Particular solutions in a convex heptagon

The vertices are A(0, 0), B(2, 0), C(8, 3), D(7, 4), E(4, 5), F(2, 5) and G(0, 4), anticlockwise. Enclose the lowest eigenvalues of the continuum −∇² with hard walls.

Bounds are rounded outwards (lower ones down, upper ones up), and the relative error ε is rounded up.

In polar coordinates about a corner, with θ = 0 on the next side and continuous across the polygon, write [ν] = J_ν(0.906r) sin νθ. If ν is a multiple of 180°/angle, this vanishes on both adjacent sides. The sum u of the terms below solves −∇²u = 0.906²u exactly, and is fitted to be small on the walls. Every fit starts from an accurate finite-element estimate of the level.

corner | angle | terms | r, θ at (2.5, 2.5) | value there
A | 90° | −2.62[2] − 0.4[4] | 3.536, 45.0° | −1.2665
B | 153.43° | 1.27[1.173] + 2.68[2.346] − 0.59[3.519] | 2.550, 52.1° | 1.3547
C | 71.57° | −3.01[2.515] | 5.523, 50.2° | −0.5930
D | 153.43° | 0.08[1.173] − 0.98[2.346] − 1.54[3.519] | 4.743, 36.9° | −0.8389
E | 161.57° | 1.11[1.114] − 0.33[2.228] − 1.14[3.342] | 2.915, 59.0° | 0.4498
F | 153.43° | 1.65[1.173] − 0.34[2.346] + 0.85[3.519] | 2.550, 74.7° | 0.8074
G | 116.57° | 2.11[1.544] + 0.19[3.088] | 2.915, 59.0° | 1.0925

side | u at its midpoint, corner by corner | proved bound on its size along the side
AB | 0.1195 + 0.2059 − 0.2239 − 0.3866 + 0.2838 = −0.0013 | 0.0066
BC | −0.3393 + 0.1831 + 0.4340 + 0.0965 − 0.3757 = −0.0014 | 0.0062
CD | 0.4534 − 0.1770 − 0.0480 + 0.1430 − 0.3724 = −0.0010 | 0.0061
DE | 0.7341 − 0.1242 − 0.6115 + 0.2408 − 0.2410 = −0.0018 | 0.0085
EF | 0.2463 + 0.4769 − 0.7150 − 0.2134 + 0.2085 = 0.0033 | 0.0053
FG | −0.2579 + 0.2035 + 0.5853 − 0.4522 − 0.0764 = 0.0023 | 0.0031
GA | −0.4840 + 0.6809 + 0.0864 − 0.6355 + 0.3556 = 0.0034 | 0.0052

On the disc of radius 2 about (2.5, 2.5), the angular mean of u is 1.006 J₀(0.906r), whose square integrates to 1.006²π×2²(J₀² + J₁²), with J₀ = 0.333 and J₁ = 0.582 at the rim. So ‖u‖ ≥ 2.39. Then ε = (wall maximum)√area/‖u‖ ≤ 0.0085√27/2.39 ≤ 0.019, and Moler–Payne puts a level between 0.906²/(1 ± ε), in [0.805, 0.837]. It is λ₁, since finite elements prove λ₂ ≥ 1.59. Longer sums, with the wavenumber refitted, give:

terms | relative error ε | lower | upper | time
24 | 0.0049 | 0.8167 | 0.8249 | 0.4 s
32 | 0.0011 | 0.8198 | 0.8217 | 0.4 s
40 | 2.7×10⁻⁵ | 0.820759 | 0.820804 | 0.4 s
48 | 5.1×10⁻⁶ | 0.8207771 | 0.8207856 | 0.4 s

With one corner left out and all 40 terms placed at the others, ε is 0.022 without B (ν = 1.173), 0.020 without F (ν = 1.173), 0.017 without E (ν = 1.114), 0.0097 without G (ν = 1.544), 0.0036 without D (ν = 1.173), 0.00014 without C (ν = 2.515) and 0.00013 without A (ν = 2).

Higher levels are enclosed in the same way, and numbered by finite-element bounds on their neighbours.

level | the one before ≤ | the next ≥ | ε, 48 terms | enclosure
2 | 0.821 | 2.34 | 2.3×10⁻⁵ | 1.601400 to 1.601475
3 | 1.61 | 2.69 | 2.6×10⁻⁵ | 2.36407 to 2.36420
4 | 2.37 | 3.43 | 6.3×10⁻⁵ | 2.72593 to 2.72629